Casimir bounds for a Heisenberg magnet in a field on the infinite edge-decorated cubic lattice

Site i has spin sᵢ and spin vector Sᵢ (ħ = 1), for which its name also stands. Letters name the sites of a cell, subscripts give the cell's coordinates, and H is the sum of h over all translations. Enclose the ground-state energy per cell, e₀, for
  (a) h = a₀₀₀·b₀₀₀ + a₀₀₀·c₀₀₀ + a₀₀₀·d₀₀₀ + 3a₁₀₀·b₀₀₀ + 3a₀₁₀·c₀₀₀ + 3a₀₀₁·d₀₀₀ − 3(a₀₀₀ᶻ + b₀₀₀ᶻ + c₀₀₀ᶻ + d₀₀₀ᶻ), with all spins 1/2
  (b) h = 3a₀₀₀·b₀₀₀ + 3a₀₀₀·c₀₀₀ + 3a₀₀₀·d₀₀₀ + 2a₁₀₀·b₀₀₀ + 2a₀₁₀·c₀₀₀ + 2a₀₀₁·d₀₀₀ − 14(a₀₀₀ᶻ + b₀₀₀ᶻ + c₀₀₀ᶻ + d₀₀₀ᶻ), with spin 5/2 on site a; 1/2 on sites b, c and d

Bounds are rounded outwards (lower ones down, upper ones up). Percentages come from the rounded numbers as printed.

(a) Giving each term its own lowest eigenvalue, e₀ ≥ −15. Larger blocks can do better, and the addition of angular momenta solves some of them. Translates of a term count as the same term.

If the spins of two groups of sites add up to p ≥ q, the scalar product of their spin vectors is at least −q(p + 1). Two groups of sites whose spins add up to p and q have, at total spin S, a scalar product of at least [S(S+1) − p(p+1) − q(q+1)]/2. When a block's field μ equals one of its allowed values of S, S(S+1)/2 − μS is least there. Allowing single bonds to take shares of the field, write h as the sum of the left sides in
  2(−b₀₀₀ᶻ) ≥ −1
  2(−c₀₀₀ᶻ) ≥ −1
  2(−d₀₀₀ᶻ) ≥ −1
  3a₀₀₁·d₀₀₀ ≥ −3·(1/2)·(3/2) = −9/4
  2a₀₁₀·c₀₀₀ ≥ −2·(1/2)·(3/2) = −3/2
  a₀₁₀·c₀₀₀ − (c₀₀₀ + a₀₁₀)ᶻ ≥ (2 − 2·(3/4))/2 − 1 = −3/4
  3a₁₀₀·b₀₀₀ ≥ −9/4
  a₀₀₀·b₀₀₀ − (a₀₀₀ + b₀₀₀)ᶻ ≥ −3/4
  a₀₀₀·c₀₀₀ ≥ −(1/2)·(3/2) = −3/4
  a₀₀₀·d₀₀₀ − (a₀₀₀ + d₀₀₀)ᶻ ≥ −3/4
The shared terms add up: −2 − 1 = −3 for b₀₀₀ᶻ, c₀₀₀ᶻ, d₀₀₀ᶻ; 2 + 1 = 3 for a₀₁₀·c₀₀₀; −1 − 1 − 1 = −3 for a₀₀₀ᶻ. So e₀ ≥ −12.

Allowing stars (a site with some of its neighbours), write h as the sum of the left sides in
  (1/2)a₁₁₁·(d₁₁₀ + c₁₀₁ + b₀₁₁) ≥ −(1/2)·(1/2)·(5/2) = −5/8
  (3/2)[a₁₁₁·(d₁₁₀ + c₁₀₁ + b₀₁₁) − 2(d₁₁₀ + c₁₀₁ + b₀₁₁ + a₁₁₁)ᶻ] ≥ (3/2)[(6 − 3/4 − 15/4)/2 − 4] = −39/8
  a₁₁₁·(d₁₁₀ + c₁₀₁ + b₀₁₁ + b₁₁₁ + c₁₁₁ + d₁₁₁) ≥ −(1/2)·4 = −2
Here 1/2 + 3/2 + 1 = 3 for a₀₀₁·d₀₀₀, a₀₁₀·c₀₀₀, a₁₀₀·b₀₀₀; −(3/2)·2 = −3 for a₀₀₀ᶻ, d₀₀₀ᶻ, c₀₀₀ᶻ, b₀₀₀ᶻ. So e₀ ≥ −15/2 = −7.5.

For an upper bound, take the state, repeated under the translations (x, y, z) with x even, with
  a₂₂₂ and d₂₂₁ + c₂₁₂ + b₁₂₂ (spin 3/2) coupled to spin 1 up, with scalar product −5/4 and ⟨d₂₂₁ᶻ⟩ = ⟨c₂₁₂ᶻ⟩ = ⟨b₁₂₂ᶻ⟩ = 5/12, ⟨a₂₂₂ᶻ⟩ = −1/4
  a₁₀₀ᶻ = −1/2, b₀₀₀ᶻ = c₁₀₀ᶻ = d₁₀₀ᶻ = 1/2
In a group of sites at its largest spin p, Sᵢ acts as sᵢ/p times the group's spin, and an inner bond gives sᵢsⱼ. The moments follow from a rule: if spins p and q are coupled to total spin S with Sᶻ = S, the first has the mean z component [S(S+1) + p(p+1) − q(q+1)]/(2S + 2). A bond between separate factors of the state gives ⟨Sᵢᶻ⟩⟨Sⱼᶻ⟩. Two cells give e₀ ≤ [(−1/4)·(1/2) + (−1/4)·(5/12) + (−1/4)·(5/12) + 3·(1/2)·(−1/2) + 3·(−5/12) + 3·(−5/12) + (−1/2)·(5/12) + (−1/2)·(1/2) + (−1/2)·(1/2) + 3·(−5/12) + 3·(1/2)·(−1/2) + 3·(1/2)·(−1/2) − 3·2]/2 = −313/48 ≤ −6.5208.

Hence −7.5 ≤ e₀ ≤ −6.5208, a gap of 15% of the trial energy's depth below the spectrum's mean (at 0).

(b) Term by term, e₀ ≥ −329/4.

Allowing single bonds to take shares of the field, write h as the sum of the left sides in
  9(−b₀₀₀ᶻ) ≥ −9/2
  14(−c₀₀₀ᶻ) ≥ −7
  5(−d₀₀₀ᶻ) ≥ −5/2
  2a₀₀₁·d₀₀₀ ≥ −2·(1/2)·(7/2) = −7/2
  2a₀₁₀·c₀₀₀ ≥ −7/2
  2a₁₀₀·b₀₀₀ ≥ −7/2
  (4/3)a₀₀₀·b₀₀₀ ≥ −(4/3)·(1/2)·(7/2) = −7/3
  (5/3)[a₀₀₀·b₀₀₀ − 3(a₀₀₀ + b₀₀₀)ᶻ] ≥ (5/3)[(12 − 35/4 − 3/4)/2 − 9] = −155/12
  3a₀₀₀·c₀₀₀ ≥ −3·(1/2)·(7/2) = −21/4
  3[a₀₀₀·d₀₀₀ − 3(a₀₀₀ + d₀₀₀)ᶻ] ≥ 3[(12 − 35/4 − 3/4)/2 − 9] = −93/4
Here −9 − (5/3)·3 = −14 for b₀₀₀ᶻ; −5 − 3·3 = −14 for d₀₀₀ᶻ; 4/3 + 5/3 = 3 for a₀₀₀·b₀₀₀; −(5/3)·3 − 3·3 = −14 for a₀₀₀ᶻ. So e₀ ≥ −273/4 = −68.25.

Allowing stars, write h as the sum of the left sides in
  (1/5)[a₀₁₀·(c₀₀₀ + b₀₁₀) − (5/2)(c₀₀₀ + a₀₁₀ + b₀₁₀)ᶻ] ≥ (1/5)[(35/4 − 35/4 − 2)/2 − 25/4] = −29/20
  (4/5)[a₀₀₀·(c₀₀₀ + d₀₀₀) − (5/2)(a₀₀₀ + c₀₀₀ + d₀₀₀)ᶻ] ≥ (4/5)[(35/4 − 35/4 − 2)/2 − 25/4] = −29/5
  (1/5)[a₀₀₁·(d₀₀₀ + b₀₀₁ + c₀₀₁) − 3(d₀₀₀ + a₀₀₁ + b₀₀₁ + c₀₀₁)ᶻ] ≥ (1/5)[(12 − 35/4 − 15/4)/2 − 9] = −37/20
  (6/5)[a₀₀₁·(d₀₀₀ + c₀₀₁ + d₀₀₁) − 3(d₀₀₀ + a₀₀₁ + c₀₀₁ + d₀₀₁)ᶻ] ≥ (6/5)[(12 − 35/4 − 15/4)/2 − 9] = −111/10
  (6/5)[a₁₁₀·(c₁₀₀ + b₀₁₀ + b₁₁₀) − 3(c₁₀₀ + b₀₁₀ + a₁₁₀ + b₁₁₀)ᶻ] ≥ −111/10
  (2/5)[a₀₀₀·(b₀₀₀ + c₀₀₀ + d₀₀₀) − 3(a₀₀₀ + b₀₀₀ + c₀₀₀ + d₀₀₀)ᶻ] ≥ (2/5)[(12 − 35/4 − 15/4)/2 − 9] = −37/10
  (1/5)[a₀₁₁·(d₀₁₀ + c₀₀₁ + b₀₁₁ + d₀₁₁) − (5/2)(d₀₁₀ + c₀₀₁ + a₀₁₁ + b₀₁₁ + d₀₁₁)ᶻ] ≥ (1/5)[(35/4 − 35/4 − 6)/2 − 25/4] = −37/20
  (2/5)[a₁₀₁·(d₁₀₀ + b₀₀₁ + b₁₀₁ + d₁₀₁) − (5/2)(d₁₀₀ + b₀₀₁ + a₁₀₁ + b₁₀₁ + d₁₀₁)ᶻ] ≥ (2/5)[(35/4 − 35/4 − 6)/2 − 25/4] = −37/10
  (2/5)[a₁₁₀·(c₁₀₀ + b₀₁₀ + b₁₁₀ + c₁₁₀) − (5/2)(c₁₀₀ + b₀₁₀ + a₁₁₀ + b₁₁₀ + c₁₁₀)ᶻ] ≥ −37/10
Here 1/5 + 6/5 + 1/5 + 2/5 = 2 for a₀₁₀·c₀₀₀, a₀₀₁·d₀₀₀; 1/5 + 1/5 + 6/5 + 2/5 + 1/5 + 2/5 + 2/5 = 3 for a₀₀₀·b₀₀₀; −(1/5)·(5/2) − (4/5)·(5/2) − (1/5)·3 − (6/5)·3 − (6/5)·3 − (2/5)·3 − (1/5)·(5/2) − (2/5)·(5/2) − (2/5)·(5/2) = −14 for a₀₀₀ᶻ; −(1/5)·(5/2) − (4/5)·(5/2) − (1/5)·3 − (6/5)·3 − (6/5)·3 − (2/5)·3 − (1/5)·(5/2) − (2/5)·5 = −14 for c₀₀₀ᶻ; −(1/5)·(5/2) − (1/5)·3 − (6/5)·6 − (2/5)·3 − (1/5)·(5/2) − (2/5)·5 − (2/5)·5 = −14 for b₀₀₀ᶻ; 4/5 + 1/5 + 6/5 + 2/5 + 2/5 = 3 for a₀₀₀·c₀₀₀; 4/5 + 6/5 + 2/5 + 1/5 + 2/5 = 3 for a₀₀₀·d₀₀₀; −(4/5)·(5/2) − (1/5)·3 − (6/5)·6 − (2/5)·3 − (1/5)·5 − (2/5)·5 = −14 for d₀₀₀ᶻ; 6/5 + 2/5 + 2/5 = 2 for a₁₀₀·b₀₀₀. So e₀ ≥ −177/4 = −44.25.

For an upper bound, take coherent spins in a plane that contains the field, with sites a to d at 330°, 60°, 60°, 60° from the field in every cell. Each bond gives its coupling times sᵢsⱼ times a cosine, and each site its field term with sᵢ times a cosine. Leaving out any zeros, ⟨h⟩ = −35·(√3/2) − 7·(1/2) − 7·(1/2) − 7·(1/2) = −21/2 − 35√3/2 ≤ −40.8108.

Hence −44.25 ≤ e₀ ≤ −40.8108, a gap of 8.4% of the trial energy's depth below the spectrum's mean (at 0).